The lowest ³P° level of O⁶⁺, with all forces screened at κ = 1

Two electrons move in continuous space around a fixed nucleus of charge 8. In atomic units,
H = p₁²/2 + p₂²/2 − 8exp(−r₁)/r₁ − 8exp(−r₂)/r₂ + exp(−r₁₂)/r₁₂.
The ³P° sector has L = 1, odd parity and antisymmetry in the positions of 1 and 2. Its continuum starts at E∞, the screened 1s energy of O⁷⁺. Enclose its lowest level E₁, relative to the binding energy B₁ = E∞ − E₁, taking the bound on E₂ from a homotopy.

Bounds and the final range are rounded outwards (lower ends down, upper ends up). Gaps and shortfalls come from the printed numbers, unless stated otherwise.

The start. Dropping exp(−r₁₂)/r₁₂ leaves H(0), two electrons in −8exp(−r)/r. Counting nodes in interval arithmetic gives −24.69623810 ≤ E∞ ≤ −24.69623809. Every other orbital lies above −2.5, and twice that exceeds E∞, so below E∞ one electron stays in 1s. Screening raises a level by between 0 and 8:
orbital | Coulomb | screened ≥ | Coulomb + 8
2p | −8.000 | −2.098 | 0
There is no 3p level below −0.04.
Adding E∞, the lowest ³P° levels of H(0) are at least −26.795 (1s2p) and −24.737 (all the rest).

The homotopy. H(t) = H(0) + t exp(−r₁₂)/r₁₂ increases with t, so E₂ ≥ −24.737, which is H(0)'s bound, holds at t = 1 too, with no intermediate step.

Temple and Lehmann. Take the bound on E₂ as ρ = −24.737. No level lies between E₁ and ρ, so (H − E₁)(H + 24.737) ≥ 0. Any ψ with ⟨H⟩ < −24.737 and variance σ² then gives E₁ ≥ ⟨H⟩ − σ²/(−24.737 − ⟨H⟩). Temple's bound uses the lowest Rayleigh–Ritz function, and Lehmann's the function that maximizes the right-hand side, among
ψ = [w₂P(Ω) + w₁P(Ω − 2)] exp(−8r₁ − 3.5r₂) + w₂P(Ω − 2) exp(−12r₁ − 12r₂) − (1 ↔ 2),
where wⱼ = xⱼ + iyⱼ, and each P(n) is any polynomial of degree n in r₁, r₂, r₁₂ (absent for n < 0). The table gives the Ritz upper bound, that function's variance, the two lower bounds, and the gap from Lehmann to Ritz.
Ω | terms | Ritz | σ² | Temple | Lehmann | gap/B₁ | seconds
0 | 1 | −25.865 | 0.886 | −26.66 | −26.66 | 0.62 | 0.02
1 | 4 | −25.932 | 0.811 | −26.62 | −26.31 | 0.30 | 0.03
2 | 12 | −25.9673 | 0.0515 | −26.010 | −25.988 | 0.016 | 0.1
3 | 28 | −25.9690 | 0.0178 | −25.984 | −25.9730 | 0.0031 | 0.1
4 | 55 | −25.96931 | 0.00190 | −25.9709 | −25.96987 | 4.4e-4 | 0.2
5 | 96 | −25.969334 | 2.62e-4 | −25.96955 | −25.969410 | 6.0e-5 | 0.6
6 | 154 | −25.9693367 | 2.92e-5 | −25.969361 | −25.9693455 | 6.9e-6 | 1
Interval arithmetic certifies −25.9693455 ≤ E₁ ≤ −25.9693367, and the upper bound gives the scale B₁ ≈ 1.273.

A certificate of 8 terms:
ψ = (1 − 0.38r₂ + 0.2r₁₂ + 0.55r₂² + 0.28r₁² + 0.004r₁r₁₂ − 0.15r₁₂² + 0.04r₁₂³) w₂ exp(−8r₁ − 3.5r₂) − (1 ↔ 2)
has ⟨H⟩ ≈ −25.9676 and σ² ≈ 0.0247. Subtracting 0.0247/1.2306 gives E₁ ≥ −25.988, which is 0.015 B₁ short of the upper bound. Refitting without each term in turn, with unrounded coefficients, multiplies the shortfall by 250, 7.3, 5.2, 13, 5.4, 1.0, 2.3, 1.5.

What mattered for E₁. With the space at Ω = 5 restricted in one way at a time, the unrounded bounds lie this far from the unrounded Ritz value at Ω = 6, in units of B₁:
restriction | terms | Ritz above | Lehmann below
full space | 96 | 1.6e-6 | 5.7e-5
without exp(−12r₁ − 12r₂) | 76 | 6.0e-6 | 3.1e-4
no r₁₂ in P | 41 | 0.0010 | 0.062
even powers of r₁₂ in P | 60 | 1.3e-4 | 0.022
P linear in r₁₂ | 68 | 2.1e-5 | 0.0026
P quadratic in r₁₂ | 84 | 2.2e-6 | 1.9e-4
only the factor w₂ | 76 | 2.3e-6 | 9.4e-5

What follows. One unit of energy is about 27.211 eV, and the approximate values come from the lower ends. The last 2 columns show how far each lower bound falls short of the best upper one, divided by that level's scale.
k | Bₖ | ≈ Bₖ in eV | H(0) | Lehmann
1 | 1.2730986 to 1.2731075 | 34.6 | 0.65 | 6.9e-6
Any second ³P° level is bound by at most 0.041.